Zero-point isotope shift between ²³Na⁷⁹Br and ²³Na⁸¹Br

The ¹Σ⁺ state of ²³Na⁷⁹Br, not rotating, is modelled in cm⁻¹ on the whole line by

H = −1.3635 d²/dx² + V, V = 15820y² − 100y³ + 2100y⁴ − 300y⁵, y = 1 − e⁻ˣ < 1.

Here x = 1.2(r − 2.519) for a bond length r in Å, and the reduced mass 17.80344 u gives the kinetic coefficient K = 1.3635. V was fitted to CCSD(T)/def2-TZVPP energies from 2.23 to 2.96 Å (rms error 2 cm⁻¹ about its unrounded minimum) and made to keep a single well outside that range; the rounded numbers define H.

For ²³Na⁸¹Br (reduced mass 17.90316 u) V is the same and K = 1.355905. With E(K) the lowest eigenvalue, bound Δ = E(1.3635) − E(1.355905), and the rms spread of r in ²³Na⁷⁹Br. All claims are about this model, not about experiment.

Bounds, including derived ones and any figure marked "at least", are rounded outwards (lower ones down, upper ones up). Percentages of Δ come from the printed bounds, and ⟨V⟩ is the printed upper bound less the kinetic energy.

Sturm's theorem gives V ≥ 15838(y − 1.5×10⁻⁵)² − 0.045, a Morse curve, so at each K used below

E(K) ≥ 0.999985√(15838K) − K/4 − 0.045.

This is 146.5646 for ²³Na⁷⁹Br and 146.1567 for ²³Na⁸¹Br. The state exp(−px − be⁻ˣ) has kinetic energy Kp/2. For ²³Na⁷⁹Br, p = 107.5 and b = 108 give 73.288125 and ⟨V⟩ ≈ 73.373360, so E ≤ 146.661485, with energy variance 0.1109. For ²³Na⁸¹Br, p = 107.7 and b = 108.2 give 73.015484 and ⟨V⟩ ≈ 73.237491, so E ≤ 146.252975, with energy variance 0.08894. From V ≥ 15900y² − 2, the next levels are at least 436.6 and 435.4. Temple's inequality subtracts 0.1109/289.94 and 0.08894/289.15, leaving the lower bounds 146.661102 and 146.252666.

Subtracting gives 0.31 ≤ Δ ≤ 0.51 with the Morse bound. But H is linear in K, so E(K) is concave, and the slope Δ/0.007595 lies between those of chords reaching a distance h further out on either side, to fictitious masses. Errors in E are then multiplied by 0.007595/h, while curvature costs more as h grows. With h = 0.2, the Morse formula gives E(1.5635) ≥ 156.9234 and E(1.155905) ≥ 134.9681, so

(156.9234 − 146.661485)/0.2 ≤ Δ/0.007595 ≤ (146.252975 − 134.9681)/0.2, or 0.389 ≤ Δ ≤ 0.429.

The table repeats this with three grades of bound on E, each also calculated at the fictitious masses. The last multiplies the trial state by a sextic in y (5 ms per mass), which gives [146.6613199, 146.6613200] and [146.2528612, 146.2528613] for the two real ones.

Δ from | Morse | Temple | Temple, 7 functions
subtraction | [0.31, 0.51] | [0.40812, 0.40882] | [0.4084586, 0.4084588]
h = 0.7 | [0.36, 0.49] | [0.36, 0.49] | [0.36, 0.49]
h = 0.2 | [0.389, 0.429] | [0.393, 0.426] | [0.393, 0.426]
h = 0.05 | [0.388, 0.428] | [0.4041, 0.4130] | [0.4042, 0.4129]
h = 0.01 | [0.33, 0.49] | [0.4068, 0.4101] | [0.4071, 0.4098]
h = 0.003 | [0.16, 0.66] | [0.4067, 0.4101] | [0.4076, 0.4093]

With the Morse bound, chords at h = 0.2 narrow the width from 49% of Δ to 9.8%. With Temple's, subtraction (0.17% of Δ) beats the best chords (0.81%, at h = 0.01). With 7 functions, subtraction (4.9×10⁻⁵% of Δ) beats the best chords (0.42%, at h = 0.003). The table's best ends give 0.4084586 ≤ Δ ≤ 0.4084588 cm⁻¹. The harmonic rule √15820·(√1.3635 − √1.355905) = 0.409618 is too high by at least 0.0011; less the Morse term 0.007595/4 it is 0.407719, too low by at least 0.00073.

The slope dE/dK is ⟨−d²/dx²⟩. Chords to K = 1.3635 ± 0.001, with 11 functions, put it between 53.694 and 53.715, so Heisenberg's inequality gives Var x ≥ 1/(4·53.715). In the other direction, the sum rule Σₙ(Eₙ − E₀)|x₀ₙ|² = 1.3635 gives Var x ≤ 1.3635/(E₁ − E₀). From V ≥ 16000y² − 6, E₂ ≥ 723, and Lehmann's method with 10 functions proves E₁ − E₀ ≥ 291.521. Dividing by the scale 1.2 Å⁻¹, the rms spread of r in ²³Na⁷⁹Br lies in [5.685, 5.700] pm. A grid solution has 5.692 pm, with 0.47% of the sum rule beyond n = 1 (both uncertified). The harmonic value 5.67761 pm is too low by at least 0.0073 pm.

Gaps and ratios use the printed bounds unless stated. Intermediate decimals and uncertified values are each rounded from full precision, but the Morse term is subtracted from the harmonic rule as printed.